Lower bounds from spin-reflection positivity for p-xylylene in the Pariser–Parr–Pople model

The molecule is C₈H₈, with the SMILES C=C1C=CC(=C)C=C1. Its eight carbons, numbered in that order, have one π orbital each, and the eight bonds are 1–2–3–4–5–6, 7–8, 2–8 and 5–7. The Hamiltonian is H = −Σ tᵢⱼhᵢⱼ + U Σ nᵢ↑nᵢ↓ + Σ Vᵢⱼ(nᵢ − 1)(nⱼ − 1), where hᵢⱼ = Σσ (c†ᵢσ cⱼσ + h.c.) hops along a bond. The hopping tᵢⱼ is 2.2 eV on 2–3, 2–8, 4–5 and 5–7, and 2.6 eV on the other bonds, with U = 11.26 eV. The geometry is idealized as flat, with bonds of 1.4 Å, regular rings and radial bonds from the rings. The last sum has each pair of atoms once. At r Å apart, Vᵢⱼ is Ohno's form U/√(1 + (Ur/14.4)²) rounded to 0.01 eV, which at the shortest distances gives 7.59 eV at 1.40 Å, 5.25 eV at 2.425 Å and 4.68 eV at 2.80 Å.

E(M) is the lowest energy of this finite lattice model with eight π electrons and Sᶻ = M, that is, with total spin at least M. We certify these energies and the spin gap.

Bounds are rounded outwards (lower ones down, upper ones up), unless marked ≈. Differences and percentages come from the printed numbers.

Atoms 1, 3, 5 and 8 form one sublattice, against four in the other, and we start from half the difference, M = 0. Exchange particles and holes for the down spins, with a sign on one sublattice. A state becomes a 70×70 matrix W, indexed by the occupations a of four up electrons and b of four down holes. H acts as L(W) = TW + WT + D∘W, where T is the spinless hopping, ∘ multiplies entries, and D(a, b) = ½Σᵢⱼ Vᵢⱼ(aᵢ − bᵢ)(aⱼ − bⱼ) with Vᵢᵢ = 11.26 eV. Moving one electron from atom 1 to 2 costs D = 11.26 − 7.59 = 3.67 eV. The matrix V has no eigenvalue below 1.78 eV, so the cross term −a·Vb is minus a Gram matrix.

Replacing a Hermitian W by |W| can't raise that term and changes no other, so some lowest state has W₀ ⪰ 0 (Lieb). If W ≻ 0 and L(W) ⪰ eW, then E(0) tr(W₀W) = tr(W₀L(W)) ≥ e tr(W₀W). This matrix form of Barta's bound needs only 70×70 factorizations for 4,900 amplitudes. The Hückel levels are ±5.135, ±3.510, ±2.600 and ±0.975 eV. W = 1 has L(W) = 2T, so the lowest four give e ≈ 2×(−12.220) = −24.440 eV. The best determinant found gives −16.27213 eV and a converged Lanczos vector −17.56734 eV. Errors below are measured from the latter, as shares of the correlation energy between the two, 1.29521 eV.

The matrix exp(−βT) is a projected spin-density-wave state, and multiplying its entries by exp(−gD), a Jastrow factor, keeps it positive (β and g are in 1/eV). With tr W² = 1 and δ = 10⁻⁷ added to the diagonal, the largest e and the Rayleigh quotient bracket E(0) (a dash is below −100):

β | g = 0 | g = 0.02 | g = 0.05 | g = 0.07 | g = 0.1
0.3 | [−23.4, −16.0] | [−19.2, −15.8] | [−18.9, −15.3] | [−19.1, −15.0] | [−19.5, −14.3]
0.5 | [–, −16.86] | [−56, −17.07] | [−19.8, −17.14] | [−18.14, −17.05] | [−18.6, −16.73]
0.7 | [–, −16.70] | [−97, −17.07] | [−31, −17.39] | [−19.7, −17.45] | [−18.6, −17.33]
1.5 | [–, −16.1] | [–, −16.66] | [−57, −17.19] | [−41, −17.38] | [−33, −17.45]
3 | [–, −15.9] | [–, −16.5] | [–, −17.09] | [–, −17.31] | [–, −17.41]
10 | [–, −15.9] | [–, −16.5] | [–, −17.09] | [–, −17.30] | [–, −17.40]

The best lower bound here, at β = 0.5 and g = 0.07, errs by 44%, and the best upper bound, at β = 1.5 and g = 0.1, by 9.1%. The latter state's own lower bound is worse than that of W = 1. Lanczos vectors grown from W = 1 needn't be positive, so δ is tuned for their lower bounds.

steps | least eigenvalue of W | δ | E(0) ≥ | error | E(0) ≤ | error
4 | −0.04 | 0.1 | −19.47 | 147% | −15.307 | 175%
8 | −0.005 | 0.1 | −18.37 | 62% | −17.510 | 4.4%
12 | −6×10⁻⁴ | 0.03 | −17.92 | 27% | −17.5652 | 0.17%
16 | 7×10⁻⁵ | 0.003 | −17.647 | 6.2% | −17.56730 | 0.0031%

After 49 Lanczos steps, W's eigenvalues begin 0.926, 0.275, 0.146, 0.128 and 0.127. With δ = 10⁻⁷ it proves −17.56735 ≤ E(0) ≤ −17.56734 eV, in 0.04 s. Other sectors go the same way.

M | size of W | free electrons | E(M) ≥ | E(M) ≤ | E(M) − E(M − 1)
0 | 70 | −24.440 | −17.5674 | −17.5673 | –
1 | 56 | −22.490 | −16.0932 | −16.0931 | [1.4741, 1.4743]
2 | 28 | −17.290 | −12.2615 | −12.2614 | [3.8316, 3.8318]
3 | 8 | −10.270 | −6.7883 | −6.7882 | [5.4731, 5.4733]
4 | 1 | 0.000 | 0.0000 | 0.0000 | [6.7882, 6.7883]

So the ground state is a singlet, and the lowest state of higher spin is 1.4741 to 1.4743 eV above it, against 1.950 eV for free electrons.